Rotational levels of ⁷⁵As³⁵Cl up to J = 80

For the ³Σ⁻ state of ⁷⁵As³⁵Cl, with electron spin ignored, let ρ = r/(2.165 Å) > 0 be the scaled bond length and z = 1 − 1/ρ. At rotational quantum number J, in cm⁻¹,

H_J = 0.1509(−d²/dρ² + J(J + 1)/ρ²) + V, V = 303400z² − 362000z³ − 359000z⁴ − 1130000z⁵ + 22000000z⁶.

The constant B = 0.1509 belongs to the reduced mass 23.841 u. V was fitted to CCSD(T)/def2-TZVPP energies from 1.96 to 2.48 Å (rms error 2 cm⁻¹ about its unrounded minimum) and made to keep a single well outside that range; the rounded numbers define H_J.

Bound the lowest eigenvalue E(J) for J ≤ 80, and the rotational constant B₀ = 0.1509⟨1/ρ²⟩ of the J = 0 state. All claims are about this model, not about experiment.

Bounds, including the coefficients of linear ones, the range of B₀'s percentage change and any figure marked "at least", are rounded outwards (lower ones down, upper ones up). Gaps and percentages come from the printed numbers.

By Sturm's theorem V ≥ 243200(z − 0.00026)² − 0.09 for all z < 1. The right side is Kratzer's potential, 243200/ρ² − 486273.5/ρ + 243073.5. Its 1/ρ² term joins the centrifugal one, leaving a Coulomb problem at any J. With g = 243200/0.1509 = 1611663.35 and n = ½ + √(g + (J + ½)²),

E(J) ≥ 243200·0.99974²·(1 − g/n²) − 0.09.

At J = 0, n = 1270.013136 and E ≥ 191.3; at J = 80, n = 1272.562736 and E ≥ 1163.5. The curve 244000(z − 0.0006)² − 1, also under V and with its own g = 1616964.88, gives a lower bound β on the next level when n is raised by 1.

Trial functions ρ^p exp(−bρ) have rational moments. For J = 0 take p = 1415.9 and b = 1414, so that (2831.8 − k)⟨zᵏ⁺¹⟩ = (3.8 − 2k)⟨zᵏ⟩ + k⟨zᵏ⁻¹⟩ and ⟨z⟩ = 0.00134, ⟨z²⟩ = 0.0003541103, ⟨z³⟩ = 9.234×10⁻⁷, ⟨z⁴⟩ = 3.748×10⁻⁷, ⟨z⁵⟩ = 7.49×10⁻¹⁰ and ⟨z⁶⟩ = 6.61×10⁻¹⁰. The kinetic energy is 0.1509·1414²/2830.8 = 106.5808 and ⟨V⟩ = 107.4371 − 0.3343 − 0.1346 − 0.0008 + 0.0145. The sum ε, rounded up below, is an upper bound, and with the variance σ² Temple's lower bound is ε − σ²/(β − ε).

J | Kratzer's bound | p | b | ε | σ² | β | Temple's bound
0 | 191.3 | 1415.9 | 1414 | 213.563 | 35.4 | 572.9 | 213.464
20 | 254.5 | 1415.2 | 1413 | 276.780 | 35.5 | 636 | 276.680
40 | 438.1 | 1413.06 | 1410 | 460.260 | 35.8 | 819 | 460.159
60 | 741.4 | 1414.5 | 1410 | 763.562 | 35.4 | 1121.4 | 763.462
80 | 1163.5 | 1409.5 | 1403 | 1185.956 | 35.9 | 1542.3 | 1185.854

At J = 80 the gap between the bounds, relative to the rotational energy 972.4, is 2.3% with Kratzer's curve (200 ms) and 0.010% with Temple's (80 ms, given β). Mixing in the powers ρ^(p−2) to ρ^(p+2) gives [1185.926668, 1185.926698], or 3.1×10⁻⁶% (3 ms, given β, p and b), and with ρ^(p−4) to ρ^(p+4) the gap is 1.0×10⁻⁷% (6 ms). Those nine functions give 213.535081 ≤ E(0) ≤ 213.535082, 276.752077 ≤ E(20) ≤ 276.752078, 460.231849 ≤ E(40) ≤ 460.231850, 763.533573 ≤ E(60) ≤ 763.533574 and 1185.926692 ≤ E(80) ≤ 1185.926693.

H_J is linear in λ = J(J + 1), so E is a minimum of linear functions and concave in λ. It lies above the chord from λ = 0 to 6480, and below the line given by the J = 0 trial function, whose ⟨1/ρ²⟩ is 2828²/(2831.8·2830.8). For all 81 values of J at once,

213.535 + 0.15006λ ≤ E(J) ≤ 213.563 + 0.150549λ.

At J = 40 (λ = 1640) this reads 459.6334 ≤ E ≤ 460.46336. The chord loses 0.60 there, against 22 for Kratzer's curve.

B₀ is the slope at λ = 0, so it lies between the slopes of the chords on either side. The operator is just as well defined for the unphysical λ = ±¼. Thirteen functions give E ≥ 213.4974442764 at λ = −¼, E ≤ 213.5350813445 at 0 and E ≥ 213.5727184030 at ¼, so 0.150548234 ≤ B₀ ≤ 0.150548273. Zero-point motion thus changes the rotational constant of ⁷⁵As³⁵Cl by −0.2332% to −0.2330%. Dunham's first-order estimate, with ω = 2√(0.1509·303400) and a₁ = −362000/303400 − 2, is B + 3B²(1 + a₁)/ω = 0.15054991, too high by at least 1.6×10⁻⁶.

Concavity also makes the rigid rotor E(0) + B₀λ an upper bound. Its certified excess, beside the usual centrifugal estimate (0.1509²/303400)λ², is:

J | excess | estimate
20 | [0.013261, 0.013280] | 0.0132392
40 | [0.202334, 0.202401] | 0.201860
60 | [1.00804, 1.00819] | 1.00537
80 | [3.16094, 3.16120] | 3.15147

At J = 80 the estimate is too low by at least 0.0094.

Gaps and ratios use the printed bounds unless stated. Intermediate decimals and uncertified values are each rounded from full precision.